Quantum free energy of scalar vibrations on a two-dimensional net with coordination 5, 6 and 7 at T = 1/4

The infinite net has sites A, B and C in each cell (r₁,r₂). The bonds are A–A(0,1), A–B, A–B(0,−1), A–C, A–C(0,−1), B–C, B–C(1,0), B–C(1,−1), C–C(0,1) and their translates, where a bare letter means cell 0. Each site has one displacement u, with mass 1. Bonds have energy ½κ(u − u′)², with κ = 1 on every bond. With ħ and Boltzmann's constant 1, bound W, the excess of the quantum over the classical free energy per mode.

Bounds are rounded outwards (lower ones down, upper ones up), and the gaps between them come from the printed numbers.

W is the mean of g = T ln(sinh y/y), y = 2√x, over the eigenvalues x = ω² of D, the matrix of force constants. As a sum of T ln(1 + x/ν²) over Matsubara frequencies ν, g(x) has derivatives of alternating sign. The absolute entries of D map the site weights (2, 2, 3) to (26, 23, 37), at most 13 times as much, so x ≤ 13.

Summing the squares in a row of Dᵏ gives the diagonal of D²ᵏ.
At A, D²: 6² + 6×1² = 42; D⁴: 42² + 4×10² + 2×9² + 4×2² + 8×1² = 2350; D⁶: 310² + 2×88² + 2×87² + 2×70² + 2×31² + 2×30² + 6×13² + 2×11² + 6×3² + 6×2² + 12×1² = 141594.
At B, D²: 5² + 5×1² = 30; D⁴: 30² + 2×11² + 10² + 2×9² + 5×2² + 10×1² = 1434; D⁶: 200² + 2×103² + 88² + 2×70² + 30² + 2×29² + 2×26² + 2×15² + 6×13² + 2×11² + 2×3² + 10×2² + 10×1² = 84470.
At C, D²: 7² + 7×1² = 56; D⁴: 56² + 2×12² + 2×11² + 3×10² + 5×2² + 10×1² = 3996; D⁶: 468² + 2×125² + 2×103² + 3×88² + 2×31² + 30² + 2×29² + 2×16² + 2×15² + 4×14² + 2×13² + 8×3² + 4×2² + 10×1² = 301410.

For k = 0, 1, …, the moments mₖ = ⟨xᵏ⟩ begin 1, 6, 128/3, 326, 7780/3, 21166, 527474/3, 1479512. The means of (13 − x)xᵏ begin 7, 106/3, 686/3, 4934/3, 37642/3, 298000/3.

A Gauss, Radau or Lobatto rule replaces the spectrum by a few weighted nodes with the same moments up to order K, fixing none, one or both ends of x's range as nodes. The others are the roots of a polynomial that is orthogonal under the weight which vanishes at those ends. The rule integrates a Hermite interpolant of g, whose remainder has one sign, so rules with a node at 0 give lower bounds and the others upper bounds.
K = 1: Lobatto gives (7/13) g(0) + (6/13) g(13), so W ≥ 0.524.
   Gauss gives g(6), so W ≤ 0.655.
K = 2: Radau gives (5/32) g(0) + (27/32) g(64/9), so W ≥ 0.625.
   Radau gives (147/167) g(106/21) + (20/167) g(13) ≈ 0.506 + 0.136, so W ≤ 0.642.
K = 3: Lobatto gives 0.1185 g(0) + 0.8363 g(343/53) + (305/6747) g(13) ≈ 0 + 0.5787 + 0.0513, so W ≥ 0.6300.
   Gauss, from the roots of 6x² − 63x + 122, gives 0.36053 g((63 − √1041)/12) + 0.63947 g((63 + √1041)/12) ≈ 0.12101 + 0.51365, so W ≤ 0.6347.
K = 4: Radau, from the roots of 305x² − 3714x + 9839, gives 0.057763 g(0) + 0.41113 g(3.8951) + 0.53111 g(8.2820) ≈ 0 + 0.1933 + 0.4398, so W ≥ 0.6331.
   Radau, from the roots of 1585x² − 15449x + 26204, gives 0.3027 g(2.187) + 0.68511 g(7.5602) + 0.01219 g(13) ≈ 0.08910 + 0.53120 + 0.01384, so W ≤ 0.6342.
K = 5: Lobatto, from the roots of 6551x² − 75666x + 184757, gives 0.049030 g(0) + 0.36784 g(3.5059) + 0.579194 g(8.04439) + 0.0039313 g(13) ≈ 0 + 0.15916 + 0.46969 + 0.00446, so W ≥ 0.63331.
   Gauss, from the roots of 155x³ − 2310x² + 9437x − 8592, gives 0.158851 g(1.27355) + 0.401426 g(5.10715) + 0.439723 g(8.52253) ≈ 0.029341 + 0.232633 + 0.371678, so W ≤ 0.63366.
K = 6: Radau, from the roots of 1432x³ − 24173x² + 121666x − 170723, gives 0.03091 g(0) + 0.2136994 g(2.341191) + 0.3747440 g(5.881996) + 0.3806508 g(8.657400) ≈ 0 + 0.0665869 + 0.2415470 + 0.3253787, so W ≥ 0.633512.
   Radau, from the roots of 64234x³ − 913149x² + 3480535x − 2830812, gives 0.137477 g(1.11276) + 0.3788156 g(4.729781) + 0.4826239 g(8.373436) + 0.0010836 g(13) ≈ 0.0225193 + 0.2070427 + 0.4028150 + 0.0012305, so W ≤ 0.633608.

Gaps are relative to the last row's midpoint, W ≈ 0.634, and K = 9 is skipped.
K | W ≥ | W ≤ | gap/W
6 | 0.633512 | 0.633608 | 0.015%
7 | 0.633533 | 0.633568 | 0.0055%
8 | 0.633552 | 0.633563 | 0.0017%
10 | 0.6335559 | 0.6335572 | 0.00021%
11 | 0.63355619 | 0.63355660 | 6.5×10⁻⁵%
These rules and 20 exact moments took 0.08 s. The Wigner–Kirkwood series begins 1 − 128/135 + 5216/2835 − 12448/2835 ≈ −2.499, with growing terms from the second on. Over a range of T, K = 8 gives:
T | W ≥ | W ≤
1 | 0.236751 | 0.236752
1/2 | 0.418080 | 0.418081
1/4 | 0.633552 | 0.633563
1/8 | 0.82221 | 0.82246
1/16 | 0.95893 | 0.95986

Doubling the mass of every C changes the moments to 1, 29/6, 113/4, 4319/24, 57907/48, …, and K = 11 then gives 0.53722797 ≤ W′ ≤ 0.53722820. The reduced isotopic partition-function ratio r per C has ln r = 3(W − W′)/T, so 1.1559358 ≤ ln r ≤ 1.1559436, where Bigeleisen and Mayer's first-order formula gives 2.33.